Raising a lower bound one operator at a time: the π electrons of the radical [NH]C=C1CO1 with its C4–H8 and C4–H9 bonds stretched to 2.50 Å

The radical C₃H₄NO (SMILES [NH]C=C1CO1, with its heavy atoms numbered from the left), with its C4–H8 and C4–H9 bonds stretched from 1.08 to 2.50 Å. Bond lengths in Å: N–C2 1.30; C2–C3 1.37; C3–O 1.33. We keep 5 electrons in 4 localized ROHF/6-31G* orbitals of the doublet, and freeze the other 32. Filled in the mean field: 1 = π(C3–O), 2 = π(N–C2). Half filled: 3 = p(N) − p(C3) + p(O). Empty: 4 = π*(N–C2–C3).

Let a_p and b_p remove an up and a down electron from orbital p, and E_pq = a_p†a_q + b_p†b_q. Then H = Σ h_pq E_pq + ½ Σ (pq|rs) (E_pq E_rs − δ_qr E_ps) is defined by these rounded integrals, with h_pq = h_qp and (pq|rs) = (qp|rs) = (rs|pq). Any others are set to zero. That can drop small repulsion integrals, apart from their mean field, which we add to h. With that and the rounding, this H is only a model of the active space. Energies are in millihartree.
h11 = −1972, h22 = −1614, h33 = −1557, h44 = −1265, h12 = −56, h13 = −54, h14 = −2, h23 = 95, h24 = 36, h34 = 59
(11|11) = 623, (11|22) = 195, (11|33) = 372, (11|44) = 234, (22|22) = 461, (22|33) = 312, (22|44) = 453, (33|33) = 393, (33|44) = 339, (44|44) = 481
(12|12) = 6, (13|13) = 84, (14|14) = 15, (23|23) = 68, (24|24) = 114, (34|34) = 78
(11|12) = 13, (11|13) = 127, (11|14) = −28, (11|23) = −55, (11|24) = −2, (11|34) = −90, (22|12) = −16, (22|13) = −40, (22|14) = 3, (22|23) = 48, (22|24) = −9, (22|34) = 70, (33|12) = 14, (33|13) = −12, (33|14) = 14, (33|23) = −38, (33|24) = 14, (33|34) = −49, (44|12) = −9, (44|13) = −39, (44|14) = 10, (44|23) = 21, (44|24) = −35, (44|34) = 48
(12|13) = −6, (12|14) = 6, (12|23) = −18, (12|24) = −6, (12|34) = −19, (13|14) = −30, (13|23) = 3, (13|24) = −5, (13|34) = −6, (14|23) = −16, (14|24) = −9, (14|34) = −14, (23|24) = 48, (23|34) = 62, (24|34) = 20

E₀ is the lowest energy of this finite-basis H for 5 electrons with total spin 1/2. ⟨H⟩ is linear in the moments γ_pq = ⟨E_pq⟩ and Γ(pq|rs) = ⟨E_pq E_rs⟩ − δ_qr γ_ps, the spin-free one- and two-electron reduced density matrices (RDMs). As H is real, we can take the state to be real, with γ_pq = γ_qp and Γ(pq|rs) = Γ(rs|pq) = Γ(qp|sr). Minimizing ⟨H⟩ over all values of the moments that meet a chosen set of necessary conditions is a semidefinite program, and gives a lower bound (the variational 2-RDM method, or bootstrap).

Our operators are the excitations E_pq, the triplet excitations M_pq = √6 b_p†a_q, the singlet pairs S_pq = b_q a_p + b_p a_q, the triplet pairs T_pq = √6 a_q a_p, the hole pairs S† and T†, and c_p = √2 a_p and c†. The square roots only clear fractions. Averaging a state over all directions of its spin leaves γ and Γ unchanged, so we always do so, for trial states too. Then γ and Γ determine the averages of our operators' products. Normal ordering gives
⟨E_pq†E_rs⟩ = δ_pr γ_qs + Γ(qp|rs)
⟨M_pq†M_rs⟩ = 3δ_pr γ_qs − Γ(qp|rs) − 2Γ(qs|rp)
⟨S_pq†S_rs⟩ = Γ(pr|qs) + Γ(ps|qr)
⟨T_pq†T_rs⟩ = Γ(pr|qs) − Γ(ps|qr)
For holes, add 2δ_pq w_rs + 2δ_rs w_pq − δ_ps w_rq − δ_rq w_ps to each Γ(pq|rs), where w = δ − γ.

The N-representability conditions that we impose are:
- Sum rules, two for the number of electrons and one for the total spin: Σ γ_pp = 5, Σ_r Γ(pq|rr) = 4γ_pq and Σ Γ(pq|qp) = −4.
- Box bounds: 0 ≤ γ_pp ≤ 2, 0 ≤ Γ(pp|qq) ≤ 4, and any other γ is within ±1 and Γ within ±2.
- ⟨A†A⟩ ≥ 0 for each single operator A above.
- The square O†O has ⟨O†O⟩ ≥ 0 for every real combination O of the operators in a chosen basis, so that their moment matrix ⟨A†B⟩ is positive semidefinite. It has a block for each type of operator, and the constant 1 counts as type E. Complete blocks give the P (S, T), Q (S†, T†) and G (E, M) conditions.

This H is small enough to diagonalize, so we do that first. To make a trial state, we take the main kets of the exact lowest state, and optimize and round their amplitudes. This trial state, which we don't normalize, gives an upper bound. In its kets, pq creates the singlet pair a_p†b_q† + a_q†b_p†, pp creates a_p†b_p†, and a lone p creates a_p†.
ψ = 200|11 22 3⟩ + 32|11 34 2⟩ − 29|11 44 3⟩ + 19|11 33 2⟩ + 15|11 24 3⟩ + 13|11 33 4⟩ + 6|11 22 4⟩ + 4|12 33 4⟩ − 4|22 33 1⟩ − 4|22 33 4⟩ + 3|11 44 2⟩ − 3|12 44 3⟩ − 3|22 34 1⟩ − 2|22 44 3⟩ + 2|24 33 1⟩
Its energy is U ≈ −5697.544, and its correlation energy, counted from its first ket, is 37. The orbitals hold 2.00, 1.91, 1.01 and 0.08 electrons. By the gap we mean U minus the lower bound, and by a gain or loss a rise or fall of the lower bound. We also solve with complete blocks beforehand, and use that bound and E₀ to judge our progress and decide when to stop.

We start with the operators that act only within orbitals {1, 3} or {2, 4}:
Complete blocks: c, c†
Block E: 1, E11, E13, E22, E24, E31, E33, E42, E44
Block M: M11, M13, M22, M24, M31, M33, M42, M44
Block S: all but S12, S14, S23 and S34
Block S†: all but S12†, S14†, S23† and S34†
Block T: T13, T24
Block T†: T13†, T24†
The bound is then −8811.

At each step we look for single operators or small groups that would rule out the current minimizer, and shortlist them, mainly by cheap estimates that use ψ. We try each candidate by solving again, and keep the one that raises the bound most per operator. Those that we show or work through are picked afterwards: the winner, and a sample that favours large gains and violations. Choices are made before rounding, and ties or very near ties are broken arbitrarily. Gains, losses and computed bounds follow from the rounded gaps, so a very small gain or loss shows as zero. Moments, matrix entries, weights and other diagnostics are each rounded from unrounded values, so they can disagree in the last digits, or show as zero when small. Numbers are computed in floating point unless they are called proved. Proved bounds are rounded outwards, and the windows between them come from the printed numbers, as do percentages. By the minimizer we mean the optimal moments, taken near their analytic centre if they aren't unique.

The dual solution is a certificate: it writes ⟨H⟩ as the bound plus nonnegative terms, such as weighted squares. A term's slack is its value in ψ, so the slacks add up to the gap and show where the bound, or ψ, falls short. In a tight certificate, an operator's square can therefore have a large weight only if the operator nearly annihilates ψ. A certificate's split into squares isn't unique, so squares that we quote in different places can come from different splits.

Step 1. The gap is 3113. We try 35 candidates, and show 15.
(a) The minimizer has Γ(13|14) = 2 (0.02 in ψ; coefficient −60 in ⟨H⟩, counting every term with this moment) and Γ(24|43) = −2 (0.02 in ψ; coefficient 40 in ⟨H⟩). For A = S34†, B = S11† and C = S24†,
⟨A†A⟩ = 2 − γ33 − γ44 + Γ(33|44) + Γ(34|43) = 0.94
⟨A†B⟩ = 2Γ(13|14) = 4, ⟨B†B⟩ = 4 − 4γ11 + 2Γ(11|11) = 0.00
⟨A†C⟩ = −γ23 + Γ(23|44) + Γ(24|43) = −4, ⟨B†C⟩ = 2Γ(12|14) = 0.00, ⟨C†C⟩ = 2 − γ22 − γ44 + Γ(22|44) + Γ(24|42) = 0.00
So O = A − 0.8B + 0.8C has ⟨O†O⟩ = −12, against 1.1 in ψ.
Adding S34† would constrain Γ(34|44), Γ(23|24), Γ(23|44), Γ(33|34) and 4 more, whose box-bound terms have slack 252 + 187 + 177 + 135 + 267 = 1018. It gains 731.
(b) The minimizer has Γ(24|43) = −2 (0.02 in ψ; coefficient 40 in ⟨H⟩), Γ(13|43) = 2 (0.00 in ψ; coefficient −12 in ⟨H⟩), γ33 = 1.01, γ44 = 0.11, Γ(13|31) = −1.00, Γ(13|42) = 0.02, Γ(24|42) = −0.01 and Γ(34|43) = −0.06. For O = E34 − 0.7 E13 + 0.7 E24,
⟨O†O⟩ = [γ44 + Γ(34|43)] + 0.49[γ33 + Γ(13|31)] + 0.49[γ44 + Γ(24|42)] − 1.4Γ(13|43) + 1.4Γ(24|43) − 0.98Γ(13|42) = 0.05 + 0.00 + 0.05 − 2.80 − 2.80 − 0.02 = −5.52, against 0.12 in ψ.
Adding E34 would constrain Γ(22|34), Γ(11|34), Γ(34|44), Γ(33|34) and 4 more, whose box-bound terms have slack 353 + 282 + 252 + 135 + 208 = 1230. It gains 1201.
(c) The minimizer has Γ(14|33) = −2 (0.01 in ψ; coefficient 28 in ⟨H⟩), Γ(13|34) = 2 (0.02 in ψ; coefficient −12 in ⟨H⟩), Γ(11|33) = 2.00 and Γ(33|44) = 0.12. For O = T34 − 0.7 T13,
⟨O†O⟩ = [Γ(33|44) − Γ(34|43)] + 0.49[Γ(11|33) − Γ(13|31)] − 1.4[Γ(13|34) − Γ(14|33)] = 0.18 + 1.47 − 5.60 = −3.95, against 1.6 in ψ.
Adding T34 would constrain Γ(23|44), Γ(24|43), Γ(14|33) and Γ(13|34), whose box-bound terms have slack 177 + 81 + 44 + 24 = 326. It gains 39.
Gains from other candidates: E12 → 299; E41 → 395; E43 → 1046; M12 → 409; M12, M21 and M23 → 1706; M23 → 1156; M32 → 914; M34 → 1195; M41 → 542; M43 → 1047; S34 → 824; S23† → 841.
We keep E34. Since E34 takes an electron from the nearly empty π*(N–C2–C3), it nearly annihilates ψ, and its square averages to only 0.078 there. The new certificate has E34 in the square of E22 + 0.86 E44 + 0.62 E34 + 0.12 E24 − 2.14 + …, with weight 256, and its cross terms with E34 supply all of the coefficient 40 of Γ(24|43) in ⟨H⟩.

Step 2. The gap is 1912. We try 35 candidates, and show 9.
Terms with most slack, taking at most one from each block: 144(2 + Γ(22|23)) has 273; 96(2 + Γ(23|42)) has 187.
(a) The minimizer has Γ(11|23) = 2 (−0.22 in ψ; coefficient −110 in ⟨H⟩) and Γ(14|42) = 2 (−0.01 in ψ; coefficient −18 in ⟨H⟩). For A = M12, B = M13 and C = M44,
⟨A†A⟩ = 3γ22 − 2Γ(11|22) − Γ(12|21) = 0.07
⟨A†B⟩ = 3γ23 − 2Γ(11|23) − Γ(12|31) = −6, ⟨B†B⟩ = 3γ33 − 2Γ(11|33) − Γ(13|31) = 0.04
⟨A†C⟩ = −Γ(12|44) − 2Γ(14|42) = −6, ⟨B†C⟩ = −Γ(13|44) − 2Γ(14|43) = −0.02, ⟨C†C⟩ = 3γ44 − 3Γ(44|44) = 0.10
So O = A + 0.7B + 0.7C has ⟨O†O⟩ = −17, against 0.1 in ψ.
Adding M12 would constrain Γ(11|23), Γ(12|22), Γ(12|44), Γ(14|42) and 6 more, whose box-bound terms have slack 139 + 116 + 87 + 36 + 111 = 489. It gains 399.
(b) The minimizer has Γ(13|32) = −2 (−0.01 in ψ; coefficient 6 in ⟨H⟩), Γ(23|42) = −2 (−0.05 in ψ; coefficient 96 in ⟨H⟩), γ33 = 0.98, γ34 = −0.18, γ44 = 0.29, Γ(13|31) = −0.97, Γ(13|42) = 0.02, Γ(23|32) = −0.97 and Γ(24|42) = −0.17. For O = E23 + 0.7 E13 + 0.7 E24,
⟨O†O⟩ = [γ33 + Γ(23|32)] + 0.49[γ33 + Γ(13|31)] + 0.49[γ44 + Γ(24|42)] + 1.4Γ(13|32) + 1.4[γ34 + Γ(23|42)] + 0.98Γ(13|42) = 0.01 + 0.00 + 0.06 − 2.80 − 3.05 + 0.02 = −5.76, against 0.12 in ψ.
Adding E23 would constrain Γ(22|23), Γ(23|42), Γ(23|24), Γ(23|44) and 4 more, whose box-bound terms have slack 273 + 187 + 187 + 177 + 223 = 1047. It gains 1016.
Gains from other candidates: E32 → 880; M14 → 583; M21 → 325; M23 → 761; M34 → 510; S34 → 463; T14† → 73.
We keep E23. The new certificate has E23 in the square of E23 + 0.94 E22 + 0.44 E24 − 2.09 + …, with weight 109, and its cross terms with E23 supply all of the coefficient 96 of Γ(23|42) in ⟨H⟩.

In tables, O combines the new operators, and perhaps some already in the basis, so that its square has a negative average at the minimizer.

Step 3. The gap is 896. We try 32 candidates, and show 10.
Slack in each block or other part of the certificate, leaving out any that rounds to zero: box bounds 812, E 49, M 24, S 2, S† 4, c† 5.
Terms with most slack: 60(2 − Γ(13|41)) has 124; 62(2 − Γ(11|14)) has 123; 60(2 − Γ(13|14)) has 119.
The off-diagonal moments that lower the minimizer's energy most, relative to ψ, are Γ(13|41) = 2 (−0.06 in ψ; coefficient −60 in ⟨H⟩), Γ(13|14) = 2 (0.02 in ψ; coefficient −60 in ⟨H⟩) and Γ(11|34) = 0.76 (0.12 in ψ; coefficient −180 in ⟨H⟩).
The minimizer has Γ(11|14) = 2 (0.01 in ψ; coefficient −56 in ⟨H⟩), γ11 = 1.97, γ14 = −0.22, γ44 = 0.26, Γ(11|11) = 1.95, Γ(11|44) = 0.50 and Γ(14|41) = −0.26. For O = M11 + M14,
⟨O†O⟩ = [3γ11 − 3Γ(11|11)] + [3γ44 − 2Γ(11|44) − Γ(14|41)] + 2[3γ14 − 3Γ(11|14)] = 0.06 + 0.04 − 13.32 = −13.22, against less than 0.1 in ψ.
Adding M14 would constrain Γ(13|41), Γ(11|14), Γ(13|14), Γ(12|44) and 5 more, whose box-bound terms have slack 124 + 123 + 119 + 87 + 168 = 621. It gains 608.
Other candidates:
add | O | ⟨O†O⟩ | in ψ | gain
E12 | E12 − 0.7 E13 − 0.7 E24 | −5.5 | 0.02 | 294
E14 | E13 − E14 | −4.7 | <0.01 | 513
E32 | E24 + 0.8 E32 + 0.8 E34 | −1.2 | 0.33 | 47
M12 | M11 − M12 | −12 | <0.1 | 306
M41 | M13 + M41 + 0.9 M11 | −17 | 5.6 | 387
S12 | S12 − 0.9 S44 − 0.6 S22 | −10 | 2.6 | 156
S14 | S14 − S24 | −7.8 | 0.07 | 319
T14† | T13† + T14† | −4.6 | <0.01 | 118
T23† | T13† + T23† | −3.7 | 0.06 | 82
We keep M14, which moves an electron from π*(N–C2–C3) to π(C3–O) and flips its spin. Since M14 puts an electron into the nearly full π(C3–O), it nearly annihilates ψ, and its square averages to only 0.0038 there. The new certificate has M14 in the square of M14 + 0.55 M13 + 0.21 M11 + 0.2 M24 + …, with weight 54, and its cross terms with M14 supply all of the coefficient −60 of Γ(13|41) in ⟨H⟩.

Step 4. The gap is 287.6. We try 28 candidates, and show 10.
Slack by part: box bounds 199, E 46, M 33, S 2, S† 4, c† 4.
Terms with most slack: 58(2 − Γ(12|22)) has 116; the square of E23 + 0.77 E22 + 0.56 E44 − 1.76 + … with weight 113 has 36.
(a) The minimizer has Γ(12|22) = 2 (0.00 in ψ; coefficient −32 in ⟨H⟩), γ22 = 1.70, Γ(11|22) = 3.38, Γ(12|21) = −1.70 and Γ(22|22) = 1.63. For O = M12 + M22,
⟨O†O⟩ = [3γ22 − 2Γ(11|22) − Γ(12|21)] + [3γ22 − 3Γ(22|22)] − 6Γ(12|22) = 0.04 + 0.21 − 12.00 = −11.75, against 0.1 in ψ.
Adding M12 would constrain Γ(12|22), Γ(12|13), Γ(12|42), Γ(12|31) and 2 more, whose box-bound terms have slack 116 + 24 + 24 + 23 + 12 = 199. It gains 200.3.
(b) The minimizer has Γ(12|31) = 2 (0.11 in ψ; coefficient −12 in ⟨H⟩), γ23 = 0.12, γ33 = 1.06 and Γ(13|31) = −1.02. For O = E12 − E13,
⟨O†O⟩ = [γ22 + Γ(12|21)] + [γ33 + Γ(13|31)] − 2[γ23 + Γ(12|31)] = 0.00 + 0.04 − 4.24 = −4.20, against less than 0.01 in ψ.
Adding E12 would constrain Γ(12|22), Γ(12|13), Γ(12|42), Γ(12|31) and Γ(12|33), whose box-bound terms have slack 116 + 24 + 24 + 23 + 4 = 191. It gains 188.6.
(c) The minimizer has Γ(12|13) = 2 (0.00 in ψ; coefficient −12 in ⟨H⟩) and Γ(12|22) = 2 (0.00 in ψ; coefficient −32 in ⟨H⟩). For A = M21, B = M13 and C = M22,
⟨A†A⟩ = 3γ11 − 2Γ(11|22) − Γ(12|21) = 0.78
⟨A†B⟩ = −3Γ(12|13) = −6, ⟨B†B⟩ = 3γ33 − 2Γ(11|33) − Γ(13|31) = 0.14
⟨A†C⟩ = 3γ12 − 3Γ(12|22) = −6.00, ⟨B†C⟩ = −2Γ(12|23) − Γ(13|22) = −0.10, ⟨C†C⟩ = 3γ22 − 3Γ(22|22) = 0.22
So O = A + 0.7B + 0.7C has ⟨O†O⟩ = −16, against 0.4 in ψ.
Adding M21 would constrain Γ(12|22), Γ(12|13), Γ(12|42), Γ(12|31) and 2 more, whose box-bound terms have slack 116 + 24 + 24 + 23 + 12 = 199. It gains 184.3.
Gains from other candidates: E21 → 186.2; E41 → 13.9; E43 → 29.1; S14 → 28.4; S14† → 38.3; T34 → 2.1; T12† → 32.5.
We keep M12, which moves an electron from π(N–C2) to π(C3–O) and flips its spin. The new certificate has M12 in the square of M12 + 0.69 M22 + 0.42 M13 + 0.2 M14 + …, with weight 14, and its cross terms with M12 supply all of the coefficient −12 of Γ(12|31) in ⟨H⟩.

If a square averages to −v at the minimizer, forcing it up to zero should raise the bound by about kv²/2, where k is its stiffness. A new operator often gains more than that, since it allows other squares too. One extra solve gives the stiffness of every square: 1/k = gᵀ(∇²Φ)⁻¹g, where g is the gradient of that average with respect to the independent moments, and Φ = −μ Σ log det is the interior-point solver's barrier, summed over the blocks and scalar inequalities, at the central path's point with μ = gap/200. These estimates can be a poor guide, so we leave them out at steps where box bounds account for much of the gap.

Step 5. The gap is 87.3. We try 26 candidates, and show 7.
Slack by part: E 43, M 33, S 2, S† 4, c† 5.
Terms with most slack: the square of E23 + 0.68 E22 + 0.48 E24 − 1.41 + … with weight 109 has 36; the square of M24 − 0.48 M33 + 0.36 M14 + 0.2 M13 + … with weight 64 has 27.
Off the diagonal, the energy is lowered most by Γ(23|24) = −0.63 (−0.06 in ψ; coefficient 96 in ⟨H⟩), Γ(11|23) = 0.15 (−0.22 in ψ; coefficient −110 in ⟨H⟩) and Γ(23|34) = −0.56 (−0.26 in ψ; coefficient 124 in ⟨H⟩).
add | lowest eigenvector of the enlarged matrix | eigenvalue −v | eigenvector's square in ψ | k | kv²/2 | gain
E12 | 0.7 E12 + 0.4 E13 − 0.3 E34 + 0.3 E23 + … | −0.15 | 0.067 | 170 | 1.9 | 3.5
E14 | 0.7 E14 + 0.5 E33 − 0.3 E22 − 0.1 E13 + … | −1.2 | 0.04 | 15 | 11 | 11.2
E32 | 0.6 E24 + 0.5 E34 + 0.5 E32 + 0.2 E13 + … | −0.52 | 0.14 | 310 | 42 | 45.6
M21 | 0.7 M24 + 0.6 M21 − 0.2 M33 + 0.1 M13 + … | −1.0 | 0.20 | 15 | 7.5 | 11.7
M21, M32 | 0.7 M24 + 0.5 M21 − 0.4 M32 − 0.2 M33 + … | −1.7 | 0.40 | 20 | 29 | 34.9
M32 | 0.8 M24 − 0.5 M32 − 0.3 M33 + 0.2 M13 + … | −1.0 | 0.56 | 32 | 16 | 20.9
T12† | 0.7 T12† + 0.7 T24† − 0.2 T13† | −1.3 | 0.04 | 13 | 11 | 9.8
We keep E32. To see why E34 and E32 go together, note that E34|11 34 2⟩ = −2 E32|11 22 3⟩ and E34|11 24 3⟩ = E32|11 22 3⟩. In ψ, |11 34 2⟩, |11 24 3⟩ and |11 22 3⟩ have amplitudes 32, 15 and 200, so they cancel in E34 + 0.24 E32. Its square averages to 0.010 in ψ, against 0.078 for E34 alone. The new certificate has E32 in the square of E34 + 0.88 E24 + 0.42 E32 − 0.51 + …, with weight 86, and its cross terms with E32 supply 63 of the coefficient 96 of Γ(23|24) in ⟨H⟩.

Step 6. The gap is 41.7. We try 24 candidates, and show 11.
Terms with most slack: the square of M14 + 0.96 M24 + 0.58 M13 − 0.35 M33 + … with weight 28 has 11; the square of E23 + 0.86 E22 + 0.83 E34 − 1.6 + … with weight 85 has 10; the square of c1† − 0.18 c4† + 0.07 c3† + … with weight 68 has 5.
(a) The minimizer has Γ(13|34) = 0.54 (0.02 in ψ; coefficient −12 in ⟨H⟩), γ33 = 1.04, Γ(13|31) = −0.98, Γ(13|32) = 0.00, Γ(23|32) = −0.96, Γ(23|34) = −0.43 and Γ(34|43) = 0.07. For O = E13 − 0.8 E23 − 0.6 E43,
⟨O†O⟩ = [γ33 + Γ(13|31)] + 0.64[γ33 + Γ(23|32)] + 0.36[γ33 + Γ(34|43)] − 1.6Γ(13|32) − 1.2Γ(13|34) + 0.96Γ(23|34) = 0.06 + 0.05 + 0.40 + 0.00 − 0.65 − 0.41 = −0.55, against 0.16 in ψ.
Adding E43 would give the enlarged matrix the lowest eigenvalue −0.36, whose eigenvector's square has stiffness 220, which suggests a gain of 14. It gains 19.6.
(b) The minimizer has γ14 = −0.33 (0.01 in ψ; coefficient −4 in ⟨H⟩). For A = T12† and B = T24†,
⟨A†A⟩ = 6 − 3γ11 − 3γ22 + Γ(11|22) − Γ(12|21) = 0.13
⟨A†B⟩ = 3γ14 + Γ(12|24) − Γ(14|22) = −1.44, ⟨B†B⟩ = 6 − 3γ22 − 3γ44 + Γ(22|44) − Γ(24|42) = 0.22
So O = A + B has ⟨O†O⟩ = −2.5, against 0.10 in ψ.
Adding T12† would give eigenvalue −1.3 and stiffness 12, so we expect 10. It gains 9.5.
(c) The minimizer has Γ(34|34) = −0.15 (0.00 in ψ; coefficient 78 in ⟨H⟩), Γ(24|34) = −0.15 (0.00 in ψ; coefficient 40 in ⟨H⟩), Γ(23|33) = −0.22 (−0.10 in ψ; coefficient −76 in ⟨H⟩), Γ(22|33) = 1.82, Γ(33|33) = 0.23 and Γ(44|44) = 0.16. For O = S33 + S44 + 0.7 S23,
⟨O†O⟩ = 2Γ(33|33) + 2Γ(44|44) + 0.49[Γ(22|33) + Γ(23|32)] + 4Γ(34|34) + 2.8Γ(23|33) + 2.8Γ(24|34) = 0.46 + 0.32 + 0.42 − 0.60 − 0.62 − 0.42 = −0.44, against 0.34 in ψ.
Adding S23 would give eigenvalue −0.27 and stiffness 67, so we expect 2.4. It gains 3.9.
Gains from other candidates: E12 → 1.9; E14 → 12.4; M21 → 8.9; M23 → 0.7; M41 → 6.7; S14 → 0.3; S34 → 5.1; S12† → 9.6.
We keep E43. Note that E23|11 34 2⟩ = −E43|11 22 3⟩ and E23|11 24 3⟩ = −E43|11 22 3⟩. In ψ, |11 34 2⟩, |11 24 3⟩ and |11 22 3⟩ have amplitudes 32, 15 and 200, so they cancel in E23 + 0.23 E43. Its square averages to 0.023 in ψ, against 0.088 for E23 alone. The new certificate has E43 in the square of E23 + 0.57 E34 + 0.36 E43 − 1 + …, with weight 65, and its cross terms with E43 supply 46 of the coefficient 124 of Γ(23|34) in ⟨H⟩.

Step 7. The gap is 22.07. We try 23 candidates, and show 9.
(a) The minimizer has Γ(14|22) = 0.32 (0.03 in ψ; coefficient 6 in ⟨H⟩), γ14 = −0.12 (0.01 in ψ; coefficient −4 in ⟨H⟩), γ11 = 1.95, γ44 = 0.10, Γ(11|22) = 3.71, Γ(12|21) = −1.88, Γ(12|24) = −0.18, Γ(22|44) = 0.03 and Γ(24|42) = −0.03. For O = M21 + M24,
⟨O†O⟩ = [3γ11 − 2Γ(11|22) − Γ(12|21)] + [3γ44 − 2Γ(22|44) − Γ(24|42)] + 2[3γ14 − Γ(12|24) − 2Γ(14|22)] = 0.31 + 0.27 − 1.64 = −1.06, against 0.47 in ψ.
Adding M21 would give eigenvalue −0.69 and stiffness 17, so we expect 4.0. It gains 5.09.
(b) The minimizer has Γ(14|33) = −0.69 (0.01 in ψ; coefficient 28 in ⟨H⟩), γ22 = 1.88, γ33 = 1.07, Γ(14|41) = −0.10, Γ(22|22) = 1.83, Γ(22|33) = 1.95 and Γ(33|33) = 0.14. For O = E14 + 0.8 E33 − 0.4 E22,
⟨O†O⟩ = [γ44 + Γ(14|41)] + 0.64[γ33 + Γ(33|33)] + 0.16[γ22 + Γ(22|22)] + 1.6Γ(14|33) − 0.8Γ(14|22) − 0.64Γ(22|33) = 0.00 + 0.77 + 0.59 − 1.10 − 0.26 − 1.25 = −1.25, against 0.04 in ψ.
Adding E14 would give eigenvalue −0.74 and stiffness 21, so we expect 5.7. It gains 8.96.
(c) For O = E21 + E24,
⟨O†O⟩ = [γ11 + Γ(12|21)] + [γ44 + Γ(24|42)] + 2[γ14 + Γ(12|24)] = 0.07 + 0.07 − 0.60 = −0.46, against 0.14 in ψ.
Adding E21 would give eigenvalue −0.30 and stiffness 82, so we expect 3.7. It gains 6.27.
Gains from other candidates: S34 → 2.56; S12† → 5.53; S14† → 4.22; S23† → 0.83; T12† → 5.02; T23† → 0.54.
We keep E14, which moves an electron from π*(N–C2–C3) to π(C3–O). The new certificate has E14 in the square of E14 + 0.22 E33 − 0.08 E32 − 0.56 + …, with weight 148, and its cross terms with E14 supply −23 of the coefficient −32 of Γ(14|23) in ⟨H⟩.

Step 8. The gap is 13.11. We try 25 candidates, and show 11.
Terms with most slack: the square of E14 − 0.98 E23 − 0.78 E24 − 0.47 E34 + … with weight 65 has 3.0; the square of M14 + 0.92 M13 + 0.71 M24 + 0.69 M12 + … with weight 16 has 2.8.
(a) The minimizer has Γ(12|13) = 0.068 (0.00 in ψ; coefficient −12 in ⟨H⟩), Γ(11|11) = 1.95 (2.00 in ψ), γ11 = 1.974, γ22 = 1.90, γ33 = 1.03, Γ(22|33) = 1.92 and Γ(23|32) = −0.95. For O = S11† − 0.9 S23†,
⟨O†O⟩ = [4 − 4γ11 + 2Γ(11|11)] + 0.81[2 − γ22 − γ33 + Γ(22|33) + Γ(23|32)] − 3.6Γ(12|13) = 0.00 + 0.03 − 0.24 = −0.21, against 0.075 in ψ.
Adding S23† would give eigenvalue −0.13 and stiffness 76, so we expect 0.64. It gains 1.35.
(b) The minimizer has Γ(12|23) = 0.07 (−0.03 in ψ; coefficient −36 in ⟨H⟩). For A = M13, B = M22 and C = M32,
⟨A†A⟩ = 3γ33 − 2Γ(11|33) − Γ(13|31) = 0.061
⟨A†B⟩ = −2Γ(12|23) − Γ(13|22) = −0.083, ⟨B†B⟩ = 3γ22 − 3Γ(22|22) = 0.139
⟨A†C⟩ = −3Γ(13|23) = 0.14, ⟨B†C⟩ = −3Γ(22|23) = 0.34, ⟨C†C⟩ = 3γ22 − 2Γ(22|33) − Γ(23|32) = 2.81
So O = A + 0.8B − 0.1C has ⟨O†O⟩ = −0.037, against 0.090 in ψ.
Adding M32 would give eigenvalue −0.075 and stiffness 480, so we expect 1.4. It gains 1.75.
Gains from other candidates: E41 → 1.73; M41 → 0.62; M43 → 0.35; S12 → 0.23; S12 and S23 → 0.50; S12, S23 and S34 → 0.63; S23† and S34† → 6.41; S34† → 4.41; T12† → 0.15.
We keep S34†. The new certificate has S34† in the square of S11† + 0.95 S13† − 0.53 S22† − 0.26 S34† + …, with weight 36, and its cross terms with S34† supply −37 of the coefficient −60 of Γ(13|14) in ⟨H⟩.

Step 9. The gap is 8.70. We try 21 candidates, and show 12.
Slack by part: single operators 0.4, E 4.4, M 2.4, S 0.5, S† 0.8, T† 0.2.
Terms with most slack: the square of E23 + 0.79 E34 + 0.64 E24 − 1.03 + … with weight 106 has 2.0; the square of M13 + 0.94 M12 + 0.76 M14 + 0.59 M22 + … with weight 15 has 1.6.
(a) The minimizer has Γ(12|13) = 0.076 (0.00 in ψ; coefficient −12 in ⟨H⟩), γ11 = 1.984, γ22 = 1.89, γ33 = 1.03, Γ(11|11) = 1.97, Γ(22|33) = 1.91 and Γ(23|32) = −0.96. For O = S11† − 0.9 S23†,
⟨O†O⟩ = [4 − 4γ11 + 2Γ(11|11)] + 0.81[2 − γ22 − γ33 + Γ(22|33) + Γ(23|32)] − 3.6Γ(12|13) = 0.00 + 0.02 − 0.27 = −0.25, against 0.075 in ψ.
Adding S23† would give eigenvalue −0.18 and stiffness 60, so we expect 1.0. It gains 2.00.
(b) The minimizer has γ33 = 1.025, Γ(12|21) = −1.89 and Γ(13|31) = −1.015. For O = E13 − 0.6 E21,
⟨O†O⟩ = [γ33 + Γ(13|31)] + 0.36[γ11 + Γ(12|21)] − 1.2Γ(12|13) = 0.010 + 0.034 − 0.091 = −0.047, against 0.041 in ψ.
Adding E21 would give eigenvalue −0.065 and stiffness 250, so we expect 0.53. It gains 2.05.
(c) The minimizer has γ12 = 0.040 (0.011 in ψ; coefficient −112 in ⟨H⟩) and Γ(14|42) = −0.026 (−0.006 in ψ; coefficient −18 in ⟨H⟩). For A = S14† and B = S24†,
⟨A†A⟩ = 2 − γ11 − γ44 + Γ(11|44) + Γ(14|41) = 0.003
⟨A†B⟩ = −γ12 + Γ(12|44) + Γ(14|42) = −0.023, ⟨B†B⟩ = 2 − γ22 − γ44 + Γ(22|44) + Γ(24|42) = 0.019
So O = A + 0.7B has ⟨O†O⟩ = −0.020, against 0.0027 in ψ.
Adding S14† would give eigenvalue −0.028 and stiffness 530, so we expect 0.21. It gains 0.62.
Gains from other candidates: E41 → 1.78; M21 → 0.56; M32 → 0.54; M34 → 0.48; M43 → 0.19; S12 → 0.33; S34 → 0.20; S12† → 1.47; T23† → 0.09.
We keep E21, which moves an electron from π(C3–O) to π(N–C2).

Step 10. The gap is 6.65. We try 19 candidates.
As a check, we then solve for each operator not yet in block E, with these gains: E12 → 0.88; E41 → 1.21.
And for each not yet in block M: M21 → 0.62; M23 → 0.24; M32 → 0.45; M34 → 0.04; M41 → 0.21; M43 → 0.09.
And for each not yet in block S: S12 → 0.18; S14 → 0.00; S23 → 0.09; S34 → 0.15.
And for each not yet in block S†: S12† → 1.14; S14† → 0.73; S23† → 1.34.
And for each not yet in block T†: T12† → 0.02; T14† → 0.37; T23† → 0.17; T34† → 0.01.
The best of these is also the best of our candidates. We keep S23†. Note that S23†|11 34 2⟩ = −S34†|11 22 3⟩ and S23†|11 24 3⟩ = −S34†|11 22 3⟩. In ψ, |11 34 2⟩, |11 24 3⟩ and |11 22 3⟩ have amplitudes 32, 15 and 200, so they cancel in S23† + 0.23 S34†. Its square averages to 0.0078 in ψ, against 0.071 for S23† alone. The new certificate has S23† in the square of S23† + 0.51 S24† + 0.23 S34† + 0.21 S22† + …, with weight 49, and its cross terms with S23† supply 50 of the coefficient 140 of Γ(22|34) in ⟨H⟩.

Step 11. The gap is 5.31. We try 20 candidates, and show 9.
Slack by part: single operators 0.3, E 2.4, M 1.2, S 0.4, S† 0.9, T† 0.1.
Terms with most slack: the square of E34 + 0.78 E23 + 0.62 E22 − 1.2 + … with weight 119 has 1.4; the square of M24 − 0.42 M22 − 0.19 M11 − 0.18 M12 + … with weight 28 has 0.9.
add | eigenvector | −v | in ψ | k | kv²/2 | gain
E12 | 0.8 E12 − 0.4 E34 − 0.2 E24 + 0.2 E22 + … | −0.014 | 0.0031 | 3500 | 0.34 | 0.84
E41 | 0.6 E24 + 0.5 E23 − 0.5 E14 − 0.06 E41 + … | −0.0057 | 0.0051 | 35000 | 0.57 | 0.81
M23 | 0.8 M13 + 0.5 M14 + 0.3 M23 − 0.2 M44 + … | −0.0077 | 0.010 | 6400 | 0.19 | 0.26
M32, M41 | 0.8 M24 − 0.5 M14 + 0.2 M12 − 0.1 M42 + … | −0.021 | 0.020 | 1900 | 0.42 | 0.57
S23 | 0.7 S44 + 0.7 S33 − 0.2 S24 + 0.2 S23 + … | −0.018 | 0.0089 | 1900 | 0.31 | 0.31
S12† | 0.8 S12† + 0.3 S33† − 0.3 S22† − 0.2 S23† + … | −0.025 | 0.0040 | 320 | 0.10 | 1.04
T12† | 0.9 T13† + 0.2 T12† − 0.2 T24† | −0.00075 | 0.0038 | 3800 | <0.01 | 0.01
T14† | 0.9 T14† + 0.4 T24† − 0.3 T13† | −0.011 | 0.0074 | 4900 | 0.30 | 0.48
T23† | T13† + 0.2 T23† − 0.06 T24† | −0.0035 | 0.0020 | 10000 | 0.06 | 0.13
We keep S12†, which puts a singlet pair into π(C3–O) and π(N–C2).

Step 12. The gap is 4.27. We try 18 candidates, and show 8.
add | eigenvector | −v | in ψ | k | kv²/2 | gain
E41 | 0.5 E23 − 0.5 E14 + 0.4 E24 − 0.04 E41 + … | −0.0036 | 0.0038 | 79000 | 0.51 | 0.55
M32 | 0.9 M24 − 0.2 M13 − 0.2 M42 − 0.07 M32 + … | −0.0072 | 0.015 | 4600 | 0.12 | 0.17
M41 | 0.7 M24 + 0.6 M12 + 0.2 M13 + 0.023 M41 + … | −0.0022 | 0.012 | 10000 | 0.02 | 0.04
S12 | 0.9 S44 + 0.4 S33 + 0.2 S24 − 0.04 S12 + … | −0.0035 | 0.017 | 9900 | 0.06 | 0.06
S23 | 0.7 S44 + 0.7 S33 + 0.2 S23 − 0.2 S24 + … | −0.017 | 0.0088 | 2000 | 0.29 | 0.31
S34 | 0.7 S44 + 0.6 S33 − 0.4 S34 − 0.2 S24 + … | −0.0087 | 0.0061 | 3200 | 0.12 | 0.18
S14† | 0.7 S14† − 0.5 S23† + 0.4 S24† − 0.2 S13† + … | −0.0072 | 0.0023 | 5900 | 0.15 | 0.52
T23† | T13† − 0.1 T24† + 0.08 T23† | −0.00039 | 0.0019 | 27000 | <0.01 | 0.01
We keep E41, which moves an electron from π(C3–O) to π*(N–C2–C3).

Steps 13 to 17, showing only what we keep:
step | gap | add | O | ⟨O†O⟩ | in ψ | gain
13 | 3.72 | S14† | S14† − 0.9 S23† − 0.2 S34† | −0.0087 | 0.0033 | 0.35
14 | 3.37 | M32 | M24 − 0.16 M42 − 0.13 M33 − 0.1 M32 | −0.0057 | 0.018 | 0.25
15 | 3.12 | S34 | S33 + 0.9 S44 − 0.8 S34 + 0.1 S22 | −0.029 | 0.0060 | 0.38
16 | 2.743 | M21 | M11 + 0.14 M21 | −0.0024 | 0.0014 | 0.174
17 | 2.569 | M41 | M24 − 0.6 M14 − 0.17 M42 − 0.14 M33 − 0.08 M32 + 0.03 M41 | −0.0043 | 0.015 | 0.098

With 17 operators added, the bound is −5700.015 and the gap is 2.471. We stop here, because little is left to gain in this way.

To judge what completing one block would gain, we can add up kv²/2 over the negative eigenvectors that it would have at the last minimizer:
block | lowest eigenvalue | Σ kv²/2 | gain
E | −0.0011 | 0.023 | 0.038
M | −0.0015 | 0.041 | 0.097
S | −0.0060 | 0.14 | 0.186
T | 0.032 | 0 | 0.000
T† | −0.0036 | 0.087 | 0.179
Completing every block, which gives all of P, Q and G, would leave a gap of 2.003. Adding the T1 and T2 conditions as well, ⟨O†O + OO†⟩ ≥ 0 for every cubic O, would leave 0.206.

Every eigenstate is also stationary, with ⟨[H, E_pq]⟩ = 0, which is linear in the same moments.
This is what the most violated of these conditions would have gained at step 2, where the gap was 1912 and our choice gained 1016:
condition | value at the minimizer | gain
⟨[H, E12]⟩ = 0 | −897 | 58
⟨[H, E13]⟩ = 0 | −196 | 34
⟨[H, E14]⟩ = 0 | 2045 | 179
⟨[H, E23]⟩ = 0 | 467 | 58
⟨[H, E24]⟩ = 0 | 501 | 141
Imposing them for all p and q gains 611 at that step, 0.016 with the final basis, and 0.000 with complete blocks.

The sum-of-squares certificate for the conditions that we chose, rounded to rational numbers and verified in exact arithmetic, proves E₀ ≥ −5700.015. These are some of its main squares:
weight | operator | slack
105 | E34 + 0.85 E22 + 0.84 E44 − 1.69 + … | 0.68
75 | E24 + 0.47 E23 + 0.3 E13 + 0.29 + … | 0.24
61 | M24 − 0.15 M42 − 0.15 M13 − 0.14 M33 + … | 0.63
47 | S23† − 0.66 S14† + 0.41 S22† + 0.29 S34† + … | 0.24
26 | S22† + 0.19 S33† + 0.17 S44† + 0.16 S34† + … | 0.05
11 | S33 − 0.79 S34 + 0.78 S44 + 0.1 S22 + … | 0.06
The sum E22 + E44 counts the electrons in π(N–C2) and π*(N–C2–C3) together, and that number fluctuates much less than its parts: its variance is 0.015 in ψ, against 0.13 for E22 alone.

With the trial state, we have proved −5700.015 ≤ E₀ ≤ −5697.543, a window of 2.472, or 6.7% of ψ's correlation energy. Our earlier diagonalization gave E₀ ≈ −5697.742, so the lower bound is off by 2.273 and the upper by 0.199.